The ground-state spin of Fe₈ as a sulfide-bridged singly bridged double cubane

Sites 1, 2, 3, 6, 7, 8 are Fe³⁺ (s = 5/2); sites 4, 5 are Fe²⁺ (s = 2). H = Σ J Sᵢ·Sⱼ over 13 bonds (model values, cm⁻¹):
J = 200 on 1–2, 1–3, 2–3, 6–7, 6–8, 7–8
J = 150 on 1–4, 2–4, 3–4, 5–6, 5–7, 5–8
J = 50 on 4–5
Without diagonalizing, which total spin from 0 to 19 has the least energy E(S)? M is the total Sᶻ.

Bounds are rounded outwards (lower ones down, upper ones up) unless marked “about”. Differences and the percentage come from the printed bounds.

Lieb–Mattis fails on the loop 1–2–3–1, with its 3 antiferromagnetic bonds. A best collinear state turns 2, 3, 5, 6 down and frustrates 1–4, 2–3, 5–6, 7–8, for an energy −12200 + 2×4000 = −4200 and |M| = 0.

S(A) sums the spins on the sites A, and a ⊗ b → c gives the sizes of two spins and of their sum. In a coupled state Sᵢ acts as gᵢS(A) (projection theorem), with g = 1 at first. Joining A to B adds the energy K times the product S(A)·S(B), where K = Σ J gᵢgⱼ over the bonds between them:
  S₆ with S₇, 5/2 ⊗ 5/2 → 3: product (12 − 8.75 − 8.75)/2 = −2.75, K = 200, energy −550; g scales by 1/2 and 1/2.
  S(6,7) with S₈, 3 ⊗ 5/2 → 3/2: product (3.75 − 12 − 8.75)/2 = −8.5, K = 2×200×(1/2) = 200, energy −1700; g scales by (12 − 8.5)/3.75 = 14/15 and 1/15.
  S₅ with S(6,7,8), 2 ⊗ 3/2 → 1/2: product (0.75 − 6 − 3.75)/2 = −4.5, K = 2×150×(7/15) + 150×(1/15) = 150, energy −675; g scales by (6 − 4.5)/0.75 = 2 and −1.
  S₄ with S(5,6,7,8), 2 ⊗ 1/2 → 3/2: product (3.75 − 6 − 0.75)/2 = −1.5, K = 50×2 = 100, energy −150; g scales by (6 − 1.5)/3.75 = 6/5 and −1/5.
  S₂ with S(4…8), 5/2 ⊗ 3/2 → 4: product (20 − 8.75 − 3.75)/2 = 3.75, K = 150×(6/5) = 180, energy 675; g scales by (8.75 + 3.75)/20 = 5/8 and 3/8.
  S₁ with S₃, 5/2 ⊗ 5/2 → 4: product (20 − 8.75 − 8.75)/2 = 1.25, K = 200, energy 250; g scales by 1/2 and 1/2.
  S(1,3) with S(2,4…8), 4 ⊗ 4 → 0: product (0 − 20 − 20)/2 = −20, K = 2×200×(1/2)×(5/8) + 2×150×(9/20)×(1/2) = 192.5, energy −3850.
So min E ≤ −550 − 1700 − 675 − 150 + 675 + 250 − 3850 = −6000, with S = 0. A matrix-product state certifies E(0) ≤ −6022.6. Any sector with a lower bound above that is out.

Split H − 300M into solvable pieces, whose minima add up to a lower bound. M′ is a piece's own M:
  50 S₄·S₅ − 75M′ is least at 2 ⊗ 2 → 1: 50×(−5) − 75×1 = −325
  25 S(1,2,3)² − 75M′ is least at spin 1/2: 25×0.75 − 75×(1/2) = −18.75; likewise S(6,7,8)²
  75 S(1,2,3,4)² − 225M′ is least at spin 1/2: 75×0.75 − 225×(1/2) = −56.25; likewise S(5,6,7,8)²
Bonds in several pieces get their full J: 150 + 50 = 200 on 1–2 (and bonds equivalent by symmetry). The pieces' fields total 225 + 75 = 300 on every site. Subtract the squares' s(s+1) terms, 6150. The sum is −325 − 2×18.75 − 2×56.25 − 6150 = −6625, so at M = S, E(S) ≥ −6625 + 300S. That reaches −6022.6 at S ≈ 2.01, and excludes S ≥ 3.

A moment bound minimizes ⟨H⟩ requiring only ⟨O†O⟩ ≥ 0 for spin polynomials O of a given degree (at degree 3, scalars and vectors on connected sites), and that S² acts as S(S+1) in the moments used. Optimality adds two facts about a sector's lowest state: ⟨[H, Sᵢ·Sⱼ×Sₖ]⟩ = 0, and ⟨[O, [H, O]]⟩ ≥ 0 for O = Σ c Sᵢ·Sⱼ. Certified bounds on E(S) (costs are for S = 0), with a dash where one wasn't run:
S | multiplets | degree 1 (5 moments, <0.1 s) ≥ | degree 2 (37, <0.1 s) ≥ | + optimality (37, <0.1 s) ≥ | + degree 3 (111, 0.2 s) ≥ | trial ≤
0 | 2085 | −6225.1 | −6034.1 | −6032.0 | −6024.4 | −6022.6
1 | 6005 | −6136.2 | −5946.8 | −5945.5 | −5930.1 | −5923.1
2 | 9225 | −5958.4 | −5760.0 | – | – | –
The spins not listed are already excluded.

Degree 1 removes S = 2; degree 2 removes S = 1. E(0) is enclosed to 1.8 cm⁻¹ (0.030% of 6022.6). So the ground state has S = 0, as the collinear state suggests. The lowest level of another spin lies between −5930.1 + 6022.6 = 92.5 and −5923.1 + 6024.4 = 101.3 cm⁻¹ higher. In H − hM, no higher spin crosses before h = 92.5 cm⁻¹, about 99 T at g = 2 (0.9337 cm⁻¹ per tesla).

Uncertified, symmetrized ⟨Sᵢ·Sⱼ⟩ at S = 0 in the last relaxation (trial state in brackets), for one bond of each symmetry class: −3.80 (−3.75) on 1–2, −1.41 (−1.48) on 1–4, −4.00 (−3.85) on 4–5.